When does a Dirac level dive? Critical couplings of a Gaussian charge

In the continuum in three dimensions (ħ = c = 1, unit mass), the radial Dirac equations are G′ + κG/r = (1 + E − V)F and F′ − κF/r = (1 − E + V)G. Here V = −ζf, with f = erf(16r)/r. For κ = −1, 1 and −2, bound the ζ at which the lowest level reaches the lower continuum, E = −1. Errors are relative to that ζ.

Bounds are rounded outwards (lower ones down, upper ones up). Errors come from the printed numbers.

At E = −1, eliminating F leaves the form ∫[(G′ + κG/r)²/(ζf) + (2 − ζf)G²] dr, which is positive until the level dives. Completing the square with any y(r) gives ζ ≥ inf L, where L = (2 + y′ − 2κy/r)/((1 + y²)f). Setting the form to zero for a trial G, with averages in G², gives ζ ≤ (1 + √(1 + PK))/P, with P = ⟨f⟩ and K = ⟨(G′/G + κ/r)²/f⟩. From a simple start, and with coefficients from convex optimization, each step adds the term that does best and can be rounded and proved in interval arithmetic, with near ties going to the shorter formula. A few of the others, picked by rank, are compared with it, using unrounded and uncertified optima. The tables give L at a few radii, the lower bound's error, and the time to round and prove it. Errors are measured from the middle of a validated node count's interval.

Take κ = −1.
1. With y = 0.9, L = (2 + 1.8/r)/(1.81f) ≥ 1.13, tightest at r ≈ 0.11.
2. Adding 1/(0.2 + r) removes 88% of the error. That gain would be 95% as large with r/√(0.04 + r²) and 48% with ln(1 + 2r). With y = 2.02 − 0.403/(0.2 + r), y′ + 2y/r = 4.04/r − 2.015(2 + 5r)/(r(1 + 5r)²) and L ≥ 1.393, tightest at r ≈ 0.077 and 0.51.
3. Adding r/(0.25 + r²) removes 34% of the error. That gain would be 98% as large with r e^(−50r) and 15% with √r. With y = 2.5 − 0.5/(0.2 + r) − 0.313r/(0.25 + r²), y′ + 2y/r = 5/r − 2.5(2 + 5r)/(r(1 + 5r)²) − 1.252(3 + 4r²)/(1 + 4r²)² and L ≥ 1.405, tightest at r ≈ 0.095 and 0.69.
4. Adding r/(0.0025 + r²) removes 43% of the error. That gain would be 87% as large with r e^(−20r) and 1.8% with r e^(−5r). With y = 2.6 − 0.493/(0.2 + r) − 0.41r/(0.25 + r²) − 0.014r/(0.0025 + r²), y′ + 2y/r = 5.2/r − 2.465(2 + 5r)/(r(1 + 5r)²) − 1.64(3 + 4r²)/(1 + 4r²)² − 5.6(3 + 400r²)/(1 + 400r²)² and L ≥ 1.415, tightest at r ≈ 0.071, 0.31 and 0.94.
A node count gives 1.42831 < ζ < 1.42832.
step | L(0.02) | L(0.071) | L(0.16) | L(0.37) | L(1) | error | time
1 | 2.91 | 1.20 | 1.17 | 1.40 | 2.10 | 21% | 20 ms
2 | 1.612 | 1.395 | 1.446 | 1.404 | 1.472 | 2.5% | 80 ms
3 | 1.723 | 1.422 | 1.421 | 1.406 | 1.414 | 1.6% | 0.2 s
4 | 1.634 | 1.415 | 1.433 | 1.417 | 1.416 | 0.93% | 0.2 s
G = r e^(−7.3r) has P ≈ 6.48013 and K = ⟨7.3²/f⟩ ≈ 11.0680, so ζ ≤ 1.471 (3.0%). G = r² e^(−12r^(1/3)) has P ≈ 5.58033 and K = ⟨(1/r − 4/r^(2/3))²/f⟩ ≈ 8.62058, so ζ ≤ 1.4350 (0.47%).

Take κ = 1.
1. With y = −0.9, L = (2 + 1.8/r)/(1.81f) ≥ 1.13, tightest at r ≈ 0.11.
2. Adding 1/r removes 84% of the error. That gain would be about as large with 1/(0.005 + r). With y = −0.1 − 0.104/r, y′ − 2y/r = 0.2/r + 0.312/r² and L ≥ 1.531, tightest at r ≈ 0.052 and 0.29.
3. Adding √r removes 49% of the error. That gain would be 91% as large with r e^(−5r). With y = −0.5 − 0.08/r + 0.81√r, y′ − 2y/r = 1/r + 0.24/r² − 1.215/√r and L ≥ 1.568, tightest at r ≈ 0.082 and 0.33.
A node count gives 1.6060 < ζ < 1.6061.
step | L(0.02) | L(0.062) | L(0.13) | L(0.3) | L(0.9) | error | time
1 | 2.91 | 1.27 | 1.14 | 1.33 | 1.99 | 30% | 9 ms
2 | 1.560 | 1.534 | 1.585 | 1.534 | 2.242 | 4.7% | 50 ms
3 | 1.822 | 1.587 | 1.595 | 1.571 | 1.854 | 2.4% | 70 ms
G = r² e^(−10r) has P ≈ 4.90103 and K = ⟨(3/r − 10)²/f⟩ ≈ 10.8695, so ζ ≤ 1.71 (6.5%). G = r^(7/2) e^(−18r^(1/3)) has P ≈ 4.27267 and K = ⟨(4.5/r − 6/r^(2/3))²/f⟩ ≈ 7.94623, so ζ ≤ 1.618 (0.74%).

Take κ = −2.
1. With y = 0.9, L = (2 + 3.6/r)/(1.81f) ≥ 2.13, tightest at r ≈ 0.12.
2. Adding r/(0.1 + r) removes 84% of the error. That gain would be 99.5% as large with e^(−10r). The constant drops out. With y = 1.56r/(0.1 + r), y′ + 4y/r = 78(1 + 8r)/(1 + 10r)² and L ≥ 2.352, tightest at r ≈ 0.12 and 0.29.
3. Adding r/(0.0025 + r²) removes 51% of the error. That gain would be 94% as large with r/√(0.0004 + r²). With y = 1.6r/(0.1 + r) − 0.0124r/(0.0025 + r²), y′ + 4y/r = 80(1 + 8r)/(1 + 10r)² − 24.8(1 + 240r²)/(1 + 400r²)² and L ≥ 2.374, tightest at r ≈ 0.086 and 0.36.
A node count gives 2.39529 < ζ < 2.39530.
step | L(0.04) | L(0.09) | L(0.17) | L(0.35) | L(0.9) | error | time
1 | 3.20 | 2.18 | 2.18 | 2.38 | 2.98 | 11% | 8 ms
2 | 2.868 | 2.379 | 2.358 | 2.355 | 2.543 | 1.8% | 40 ms
3 | 2.442 | 2.375 | 2.405 | 2.374 | 2.525 | 0.89% | 0.1 s
G = r² e^(−13r) has P ≈ 6.24140 and K = ⟨13²/f⟩ ≈ 32.6973, so ζ ≤ 2.455 (2.5%). G = r^(7/2) e^(−20r^(1/3)) has P ≈ 5.68526 and K = ⟨(1.5/r − 20/(3r^(2/3)))²/f⟩ ≈ 28.0253, so ζ ≤ 2.4031 (0.33%).

The local and trial bounds alone prove that κ = −1 dives before κ = 1, and prove that κ = 1 dives before κ = −2. With ζ = Z/137, they put the critical charge for κ = −1 between 193.8 and 196.6.